Handy–Bessis bounds for the potential −0.5r² + 3r⁴ inside a hard wall at r = 6 (four dimensions, ℓ = 0)

A particle in four dimensions has H = p² + V(r) inside a hard wall at r = 6, with V = −0.5r² + 3r⁴ and ħ = 2m = 1. Its angular momentum is ℓ = 0. Bound the lowest level of this sector, E₀.

Bounds, including derived ones, are rounded outwards (lower ones down, upper ones up). Widths and widening factors come from the printed numbers.

The reduced radial function u obeys −u″ + Uu = Eu, with U = 0.75r⁻² − 0.5r² + 3r⁴, and vanishes at the origin like r^(3/2). The lowest state has no node, so μₜ = ∫rᵗ Gu dr, with G = r^(3/2), are the moments of a positive measure. For a test function Gh, (H − E)Gh = GR with
  R = −h″ − 3r⁻¹h′ + (3r⁴ − 0.5r² − E)h.
At E = E₀, ∫GRu dr = −σh(6), where σ = r^(3/2) |u′| at r = 6. Taking h = rᵗ gives
  3μₜ₊₄ − 0.5μₜ₊₂ − Eμₜ − t(t + 2)μₜ₋₂ + σ·6ᵗ = 0
With μ₀ = 1, in terms of E, μ₁, μ₋₁, μ₂, μ₃ and μ₄,
  σ = E + 0.5μ₂ − 3μ₄
  μ₅ = (−12E + 2Eμ₁ + 6μ₋₁ − 6μ₂ + μ₃ + 36μ₄)/6
  μ₆ = (16 − 72E − 36μ₂ + 2Eμ₂ + 217μ₄)/6
  μ₇ = (−2604E + 180μ₁ + 2Eμ₁ + 6μ₋₁ − 1302μ₂ + μ₃ + 12Eμ₃ + 7812μ₄)/36

Their Hankel matrix must be positive, also when weighted by 6r⁻¹ − 1. For instance,
  μ₃μ₅ − μ₄² = (−12Eμ₃ + 2Eμ₁μ₃ − 6μ₂μ₃ + μ₃² + 36μ₃μ₄ + 6μ₃μ₋₁ − 6μ₄²)/6 ≥ 0
Where that fails, some h has R > 0 and is not negative at a wall, which the integral above forbids at E₀. At E = 5,
  h = r² − 4r + 4.2
  h′ = 2r − 4
  h″ = 2
  R = 3r⁶ − 12r⁵ + 12.1r⁴ + 2r³ − 7.1r² + 20r − 29 + 12r⁻¹
R is positive for 0 < r < 6, with minimum 0.29 at r ≈ 0.803. As h > 0 too, the local energy E + R/h exceeds E, and E₀ > 5 (Barta).
At E = 7.25,
  h = r⁶ − 7r⁵ + 17r⁴ − 14.3r³ − 0.6r² − 1.9r + 8.725
  h′ = 6r⁵ − 35r⁴ + 68r³ − 42.9r² − 1.2r − 1.9
  h″ = 30r⁴ − 140r³ + 204r² − 85.8r − 1.2
  R = 3r¹⁰ − 21r⁹ + 50.5r⁸ − 39.4r⁷ − 17.55r⁶ + 52.2r⁵ − 144.775r⁴ + 349.625r³ − 408.0125r² + 228.275r − 58.45625 + 5.7r⁻¹
R is positive for 0 < r < 6, with minimum 0.023 at r ≈ 0.885. Also h > 0, so E₀ > 7.25.
At E = 8,
  h = r⁴ − 5.1r³ + 8.2r² − 2.9r − 2.05
  h′ = 4r³ − 15.3r² + 16.4r − 2.9
  h″ = 12r² − 30.6r + 16.4
  R = 3r⁸ − 15.3r⁷ + 24.1r⁶ − 6.15r⁵ − 18.25r⁴ + 42.25r³ − 88.575r² + 99.7r − 49.2 + 8.7r⁻¹
R is positive for 0 < r < 6, with minimum 0.039 at r ≈ 1.23. Here h(6) = 470.15, and h changes sign at r ≈ 1.67. Kept only where h < 0, so that hR < 0, the test function is a trial state of energy below E, so E₀ < 8.
At E = 7.41,
  h = r⁸ − 9.3r⁷ + 34r⁶ − 61r⁵ + 57.4r⁴ − 38.7r³ + 31.5r² − 3.3r − 17.7777
  h′ = 8r⁷ − 65.1r⁶ + 204r⁵ − 305r⁴ + 229.6r³ − 116.1r² + 63r − 3.3
  h″ = 56r⁶ − 390.6r⁵ + 1020r⁴ − 1220r³ + 688.8r² − 232.2r + 63
  R = 3r¹² − 27.9r¹¹ + 101.5r¹⁰ − 178.35r⁹ + 147.79r⁸ − 16.687r⁷ − 266.14r⁶ + 1047.36r⁵ − 2126.4171r⁴ + 2423.417r³ − 1602.12615r² + 604.953r − 120.267243 + 9.9r⁻¹
R is positive for 0 < r < 6, with minimum 0.0023 at r ≈ 0.723. Here h(6) = 255306.8223, and h changes sign at r ≈ 1.97, so E₀ < 7.41.
The table has the best bounds found as more moments are used, each with an exactly checked h. Diagonalization guides the search for E. The interval's width is relative to the first excitation energy in this sector, E₁ − E₀ ≈ 11.9.

moments up to | matrix size | E₀ | width | seconds
r⁴ | 3 | ≥ −0.1 | — | 0.05
r⁶ | 4 | ≥ 5.9 | — | 0.08
r⁸ | 5 | [6.2, 7.87] | 0.14 | 0.1
r¹⁰ | 6 | [7.29, 7.82] | 0.045 | 0.1
r¹² | 7 | [7.30, 7.406] | 0.0089 | 0.1
r¹⁴ | 8 | [7.3792, 7.402] | 0.0019 | 0.2
r¹⁶ | 9 | [7.3806, 7.3851] | 3.8×10⁻⁴ | 0.2
r²⁰ | 11 | [7.38386, 7.384031] | 1.4×10⁻⁵ | 0.3
r²⁴ | 13 | [7.3839786, 7.3839842] | 4.7×10⁻⁷ | 0.4
r²⁸ | 15 | [7.3839820, 7.3839823] | 2.5×10⁻⁸ | 0.5

With moments up to r¹⁰: leaving out the matrix weighted by 6r⁻¹ − 1 widens the interval to [5.0, 9.2], by a factor of 7.9. Leaving out the sign of σ widens the interval to [6.5, 7.82], by a factor of 2.5.

Let E* be the lowest level for ℓ = 1. With test functions r^(5/2) h, and now μₜ = ∫rᵗ r^(5/2) u dr and σ = r^(5/2) |u′| at r = 6,
  R = −h″ − 5r⁻¹h′ + (3r⁴ − 0.5r² − E)h
  3μₜ₊₄ − 0.5μₜ₊₂ − Eμₜ − t(t + 4)μₜ₋₂ + σ·6ᵗ = 0
  σ = E + 0.5μ₂ − 3μ₄
  μ₅ = (−12E + 2Eμ₁ + 10μ₋₁ − 6μ₂ + μ₃ + 36μ₄)/6
  μ₆ = (24 − 72E − 36μ₂ + 2Eμ₂ + 217μ₄)/6
At E = 11.9,
  h = r⁶ − 6r⁵ + 9r⁴ + 8r³ − 22.6r² − 5.8r + 22.16
  h′ = 6r⁵ − 30r⁴ + 36r³ + 24r² − 45.2r − 5.8
  h″ = 30r⁴ − 120r³ + 108r² + 48r − 45.2
  R = 3r¹⁰ − 18r⁹ + 26.5r⁸ + 27r⁷ − 84.2r⁶ + 50r⁵ − 89.32r⁴ + 177.7r³ − 30.14r² − 98.98r + 7.496 + 29r⁻¹
R is positive for 0 < r < 6, with minimum 0.041 at r ≈ 0.979. Also h > 0, so E* > 11.9.
At E = 13,
  h = r⁶ − 14r⁵ + 77r⁴ − 203r³ + 254r² − 113.6r − 12.3
  h′ = 6r⁵ − 70r⁴ + 308r³ − 609r² + 508r − 113.6
  h″ = 30r⁴ − 280r³ + 924r² − 1218r + 508
  R = 3r¹⁰ − 42r⁹ + 230.5r⁸ − 602r⁷ + 710.5r⁶ − 57.3r⁵ − 1224.9r⁴ + 3325.8r³ − 5759.85r² + 5739.8r − 2888.1 + 568r⁻¹
R is positive for 0 < r < 6, with minimum 0.22 at r ≈ 1.29. Here h(6) = 2186.1, and h changes sign at r ≈ 1.77, so E* < 13.
Moments up to r²⁸ put E* in [12.3414162, 12.3414165], and E* − E₀ in [4.9574339, 4.9574345].